Frustration among eleven commuting Pauli strings on four qubits

Each site has a spin ½ with Pauli matrices X, Y, Z, and a string is a product of these. Using the relations among its commuting terms, find the lowest eigenvalue E₀ of
  (a) H = −2X₁Y₂ − 2X₃Y₄ − 3Y₁X₂X₃ − 3Z₁Z₂X₃ − 2Z₁Z₂Y₄ + 2Y₁X₂Y₄ − X₁Y₃Z₄ + 3X₁Z₃X₄ − 2Y₂Z₃X₄ + 2Y₂Y₃Z₄ − 2Y₁Z₂Y₃X₄
  (b) H = −3Y₁Y₂ + 5X₃Y₄ − 5Z₁X₂X₃ − 5X₁Z₂X₃ + 5Z₁X₂Y₄ − 3X₁Z₂Y₄ − 5Y₁Z₃X₄ + 5Y₂Y₃Z₄ − 5Y₂Z₃X₄ − 4Y₁Y₂X₃Y₄ − 2Z₁Z₂Z₃Z₄
  (c) H = −3X₁X₂ − 4Z₃X₄ − 2Y₁Z₂Z₃ + 3Z₁Y₂Z₃ + 4Z₁Y₂X₄ − 4Y₁Z₂X₄ − 3X₁Y₃Z₄ − 2X₁X₃Y₄ + 3X₂Y₃Z₄ − 3X₂X₃Y₄ − 4X₁X₂Z₃X₄
  (d) H = 4Y₁Y₂ − 3X₃Z₄ + 3Z₁Z₂X₃ + 2X₁X₂X₃ − 5Z₁Z₂Z₄ − 2Y₁Z₃Y₄ − 3Y₁Y₃X₄ − 2Y₂Y₃X₄ − 2Y₂Z₃Y₄ − 3Z₁X₂Z₃X₄ − 4Z₁X₂Y₃Y₄

(a) Give each string the sign that H favours: g₁ = X₁Y₂, g₂ = X₃Y₄, g₃ = Y₁X₂X₃, g₄ = Z₁Z₂X₃, g₅ = Z₁Z₂Y₄, g₆ = −Y₁X₂Y₄, g₇ = X₁Y₃Z₄, g₈ = −X₁Z₃X₄, g₉ = Y₂Z₃X₄, g₁₀ = −Y₂Y₃Z₄, g₁₁ = Y₁Z₂Y₃X₄. With the projectors uₖ = (1 − gₖ)/2,
  H = −24 + 4u₁ + 4u₂ + 6u₃ + 6u₄ + 4u₅ + 4u₆ + 2u₇ + 6u₈ + 4u₉ + 4u₁₀ + 4u₁₁.

Where a product is −1, at least one factor is −1. Among the frustrated products are
  g₁g₇g₁₀ = (Y₂Y₃Z₄)(−Y₂Y₃Z₄) = −1, so u₁ + u₇ + u₁₀ ≥ 1
  g₁g₈g₉ = (−Y₂Z₃X₄)(Y₂Z₃X₄) = −1, so u₁ + u₈ + u₉ ≥ 1
  g₂g₃g₆ = (Y₁X₂Y₄)(−Y₁X₂Y₄) = −1, so u₂ + u₃ + u₆ ≥ 1
  g₄g₈g₁₁ = (−Y₁Z₂Y₃X₄)(Y₁Z₂Y₃X₄) = −1, so u₄ + u₈ + u₁₁ ≥ 1
With weights 2, 2, 4 and 4 they add up to 4u₁ + 4u₂ + 4u₃ + 4u₄ + 4u₆ + 2u₇ + 6u₈ + 2u₉ + 2u₁₀ + 4u₁₁ ≥ 12. No coefficient exceeds H's, so E₀ ≥ −24 + 12 = −12.

The strings g₁, g₂, g₃ and g₇ are independent, so some state has g₁ = g₂ = g₃ = 1, g₇ = −1. In it
  g₄ = g₁g₃ = 1
  g₅ = g₁g₂g₃ = 1
  g₆ = −g₂g₃ = −1
  g₈ = g₂g₇ = −1
  g₉ = −g₁g₂g₇ = 1
  g₁₀ = −g₁g₇ = 1
  g₁₁ = −g₁g₂g₃g₇ = 1
It pays for g₆, g₇ and g₈, and has energy −24 + 4 + 2 + 6 = −12. The bounds meet, so E₀ = −12.

(b) Let g₁ = Y₁Y₂, g₂ = −X₃Y₄, g₃ = Z₁X₂X₃, g₄ = X₁Z₂X₃, g₅ = −Z₁X₂Y₄, g₆ = X₁Z₂Y₄, g₇ = Y₁Z₃X₄, g₈ = −Y₂Y₃Z₄, g₉ = Y₂Z₃X₄, g₁₀ = Y₁Y₂X₃Y₄, g₁₁ = Z₁Z₂Z₃Z₄. Then
  H = −47 + 6u₁ + 10u₂ + 10u₃ + 10u₄ + 10u₅ + 6u₆ + 10u₇ + 10u₈ + 10u₉ + 8u₁₀ + 4u₁₁.

Among the frustrated products are
  g₁g₂g₁₀ = (−Y₁Y₂X₃Y₄)(Y₁Y₂X₃Y₄) = −1, so u₁ + u₂ + u₁₀ ≥ 1
  g₁g₅g₆ = (−X₁Z₂Y₄)(X₁Z₂Y₄) = −1, so u₁ + u₅ + u₆ ≥ 1
  g₂g₄g₆ = (−X₁Z₂Y₄)(X₁Z₂Y₄) = −1, so u₂ + u₄ + u₆ ≥ 1
  g₂g₈g₉ = (−Y₂Z₃X₄)(Y₂Z₃X₄) = −1, so u₂ + u₈ + u₉ ≥ 1
  g₄g₅g₁₀ = (−Y₁Y₂X₃Y₄)(Y₁Y₂X₃Y₄) = −1, so u₄ + u₅ + u₁₀ ≥ 1
  g₅g₉g₁₁ = (−Z₁Z₂Z₃Z₄)(Z₁Z₂Z₃Z₄) = −1, so u₅ + u₉ + u₁₁ ≥ 1
With weights 4, 2, 4, 2, 4 and 4 they add up to 6u₁ + 10u₂ + 8u₄ + 10u₅ + 6u₆ + 2u₈ + 6u₉ + 8u₁₀ + 4u₁₁ ≥ 20, so E₀ ≥ −47 + 20 = −27.

The strings g₁, g₂, g₃ and g₇ are independent, so some state has g₁ = g₃ = g₇ = 1, g₂ = −1. In it
  g₄ = g₁g₃ = 1
  g₅ = g₂g₃ = −1
  g₆ = −g₁g₂g₃ = 1
  g₈ = −g₁g₂g₇ = 1
  g₉ = g₁g₇ = 1
  g₁₀ = −g₁g₂ = 1
  g₁₁ = −g₁g₂g₃g₇ = 1
It pays for g₂ and g₅, and has energy −47 + 10 + 10 = −27. The bounds meet, so E₀ = −27.

(c) Let g₁ = X₁X₂, g₂ = Z₃X₄, g₃ = Y₁Z₂Z₃, g₄ = −Z₁Y₂Z₃, g₅ = −Z₁Y₂X₄, g₆ = Y₁Z₂X₄, g₇ = X₁Y₃Z₄, g₈ = X₁X₃Y₄, g₉ = −X₂Y₃Z₄, g₁₀ = X₂X₃Y₄, g₁₁ = X₁X₂Z₃X₄. Then
  H = −35 + 6u₁ + 8u₂ + 4u₃ + 6u₄ + 8u₅ + 8u₆ + 6u₇ + 4u₈ + 6u₉ + 6u₁₀ + 8u₁₁.

Among the frustrated products are
  g₁g₃g₄ = (Z₁Y₂Z₃)(−Z₁Y₂Z₃) = −1, so u₁ + u₃ + u₄ ≥ 1
  g₁g₅g₆ = (−Y₁Z₂X₄)(Y₁Z₂X₄) = −1, so u₁ + u₅ + u₆ ≥ 1
  g₂g₇g₈ = (−X₁X₃Y₄)(X₁X₃Y₄) = −1, so u₂ + u₇ + u₈ ≥ 1
  g₃g₅g₁₁ = (−X₁X₂Z₃X₄)(X₁X₂Z₃X₄) = −1, so u₃ + u₅ + u₁₁ ≥ 1
  g₄g₆g₁₁ = (−X₁X₂Z₃X₄)(X₁X₂Z₃X₄) = −1, so u₄ + u₆ + u₁₁ ≥ 1
  g₇g₁₀g₁₁ = (−X₁X₂Z₃X₄)(X₁X₂Z₃X₄) = −1, so u₇ + u₁₀ + u₁₁ ≥ 1
With weights 2, 4, 4, 2, 4 and 2 they add up to 6u₁ + 4u₂ + 4u₃ + 6u₄ + 6u₅ + 8u₆ + 6u₇ + 4u₈ + 2u₁₀ + 8u₁₁ ≥ 18, so E₀ ≥ −35 + 18 = −17.

The strings g₁, g₂, g₃ and g₇ are independent, so some state has g₁ = g₂ = 1, g₃ = g₇ = −1. In it
  g₄ = −g₁g₃ = 1
  g₅ = −g₁g₂g₃ = 1
  g₆ = g₂g₃ = −1
  g₈ = −g₂g₇ = 1
  g₉ = −g₁g₇ = 1
  g₁₀ = −g₁g₂g₇ = 1
  g₁₁ = g₁g₂ = 1
It pays for g₃, g₆ and g₇, and has energy −35 + 4 + 8 + 6 = −17. The bounds meet, so E₀ = −17.

(d) Let g₁ = −Y₁Y₂, g₂ = X₃Z₄, g₃ = −Z₁Z₂X₃, g₄ = −X₁X₂X₃, g₅ = Z₁Z₂Z₄, g₆ = Y₁Z₃Y₄, g₇ = Y₁Y₃X₄, g₈ = Y₂Y₃X₄, g₉ = Y₂Z₃Y₄, g₁₀ = Z₁X₂Z₃X₄, g₁₁ = Z₁X₂Y₃Y₄. Then
  H = −33 + 8u₁ + 6u₂ + 6u₃ + 4u₄ + 10u₅ + 4u₆ + 6u₇ + 4u₈ + 4u₉ + 6u₁₀ + 8u₁₁.

Among the frustrated products are
  g₁g₇g₈ = (−Y₂Y₃X₄)(Y₂Y₃X₄) = −1, so u₁ + u₇ + u₈ ≥ 1
  g₂g₃g₅ = (−Z₁Z₂Z₄)(Z₁Z₂Z₄) = −1, so u₂ + u₃ + u₅ ≥ 1
  g₄g₆g₁₁ = (−Z₁X₂Y₃Y₄)(Z₁X₂Y₃Y₄) = −1, so u₄ + u₆ + u₁₁ ≥ 1
  g₅g₉g₁₀ = (−Z₁X₂Z₃X₄)(Z₁X₂Z₃X₄) = −1, so u₅ + u₉ + u₁₀ ≥ 1
With weights 4, 6, 4 and 4 they add up to 4u₁ + 6u₂ + 6u₃ + 4u₄ + 10u₅ + 4u₆ + 4u₇ + 4u₈ + 4u₉ + 4u₁₀ + 4u₁₁ ≥ 18, so E₀ ≥ −33 + 18 = −15.

The strings g₁, g₂, g₃ and g₆ are independent, so some state has g₁ = g₂ = g₃ = 1, g₆ = −1. In it
  g₄ = g₁g₃ = 1
  g₅ = −g₂g₃ = −1
  g₇ = −g₂g₆ = 1
  g₈ = g₁g₂g₆ = −1
  g₉ = −g₁g₆ = 1
  g₁₀ = −g₁g₂g₃g₆ = 1
  g₁₁ = −g₁g₃g₆ = 1
It pays for g₅, g₆ and g₈, and has energy −33 + 10 + 4 + 4 = −15. The bounds meet, so E₀ = −15.